Temple and Lehmann bounds for a harmonic trap with a Gaussian plug in two dimensions, |m| = 1

In the continuum in two dimensions, H = −½∇² + V(r) (ħ = 1, unit mass), with V(r) = r²/2 + 20e^(−2r²). Bound the lowest level E with |m| = 1, using N-term polynomials in r times r^(3/2) e^(−r) or in r² times r^(3/2) e^(−0.25r²) as reduced radial functions. Errors are relative to the kinetic energy.

Bounds are rounded outwards (lower ones down, upper ones up), and Temple's parameter ρ is rounded down. Errors and the gap come from the printed numbers.

Temple's bound, E ≥ ⟨H⟩ − σ²/(ρ − ⟨H⟩) with σ² = ⟨H²⟩ − ⟨H⟩², follows from (H − E)(H − ρ) ≥ 0. It needs a ρ above ⟨H⟩ and no higher than the rest of this sector's spectrum. Interval arithmetic shows V ≥ 0.058 + 0.4870845r². That harmonic potential, a constant plus ½[b²r²] with b = 0.987, adds ½[b(4n + 4)] to that constant for n nodes. It therefore has its second level at 0.058 + ½[0.987·8] ≈ 4.006, so take ρ = 4.006. For reference, node counting gives 2.85745 < E < 2.85746, with a kinetic energy near 0.786. The tables give the N-term Ritz upper bound, that state's variance and Temple bound, and Lehmann's lower bound. Brackets give errors from the middle of the node count's interval.

For u = r^(3/2) e^(−r), Hu/u = 1.5/r − 0.5 + 0.5r² + 20e^(−2r²). ⟨1/r⟩ = 2/3 ≈ 0.666667, ⟨r²⟩ = 5 and ⟨e^(−2r²)⟩ ≈ 0.0628803, so ⟨H⟩ ≈ 4.25761. The square is 2.25/r² − 1.5/r + 0.25 + 1.5r − 0.5r² + 0.25r⁴ + 60e^(−2r²)/r − 20e^(−2r²) + 20r²e^(−2r²) + 400e^(−4r²), so ⟨H²⟩ ≈ 1.50 − 1.00 + 0.25 + 3.00 − 2.50 + 13.13 + 6.23 − 1.26 + 0.79 + 9.84 ≈ 29.98 and σ² ≈ 11.85. As ⟨H⟩ isn't below ρ, there is no lower bound yet.
With u normalized and ru added, the matrices of 1, H and H² are S ≈ [[1, 2], [2, 5]], H ≈ [[4.25761, 8.92799], [8.92799, 28.0436]] and G ≈ [[29.9758, 60.7542], [60.7542, 244.926]]. From the unrounded entries, Ritz's equation is λ² − 13.6197λ + 39.6896 ≈ 0.
N | Ritz | its σ² | its Temple bound | Lehmann
1 | 4.26 (178%) | 11.8 | none | none
2 | 4.23 (175%) | 12.6 | none | none
3 | 3.656 (102%) | 7.47 | −17.7 (2620%) | −14.8 (2250%)
4 | 3.183 (41%) | 4.626 | −2.44 (674%) | −0.23 (393%)
6 | 3.068 (27%) | 3.85 | −1.04 (496%) | 0.65 (281%)
8 | 2.940 (11%) | 2.25 | 0.82 (259%) | 2.271 (75%)
At N = 8 (1.5 s), the Ritz state's innermost 1% of probability carries 7% of σ², and its outermost 1% carries 83%.

For u = r^(3/2) e^(−0.25r²), Hu/u = 1 + 0.375r² + 20e^(−2r²). ⟨r²⟩ = 4 and ⟨e^(−2r²)⟩ = 1/25 = 0.04, so ⟨H⟩ ≈ 3.30000. The square is 1 + 0.75r² + 0.140625r⁴ + 40e^(−2r²) + 15r²e^(−2r²) + 400e^(−4r²), so ⟨H²⟩ ≈ 1.000 + 3.000 + 3.375 + 1.600 + 0.480 + 4.938 ≈ 14.393 and σ² ≈ 3.503. Temple subtracts 3.503/0.7060 ≈ 4.962.
Adding r²u gives S ≈ [[1, 4], [4, 24]], H ≈ [[3.3, 13.64], [13.64, 104.768]] and G ≈ [[14.3933, 53.4908], [53.4908, 534.337]]. From the unrounded entries, Ritz's equation is λ² − 9.35600λ + 19.9606 ≈ 0. Lehmann's bound, the best Temple bound in the span, is the root below ρ of det(G − ρH − λ(H − ρS)), here λ² − 6.48160λ − 11.3148 ≈ 0.
N | Ritz | its σ² | its Temple bound | Lehmann
1 | 3.300 (56%) | 3.503 | −1.67 (576%) | −1.67 (576%)
2 | 3.2913 (55%) | 3.81 | −2.04 (623%) | −1.44 (547%)
3 | 3.156 (38%) | 2.26 | 0.49 (301%) | 1.36 (191%)
4 | 3.006 (19%) | 1.14 | 1.866 (126%) | 2.342 (66%)
6 | 2.883 (3.3%) | 0.251 | 2.659 (25%) | 2.739 (15%)
8 | 2.86135 (0.50%) | 0.0657 | 2.803 (6.9%) | 2.813 (5.7%)
At N = 8 (70 ms), the Ritz state's innermost 1% of probability carries 33% of σ², and its outermost 1% carries 32%. The node count's ρ = 5.13 would take Lehmann's bound to 2.8483 (1.2%).

With ρ = 4.006, the tables give at best 2.813 ≤ E ≤ 2.86135, a gap of 6.2%.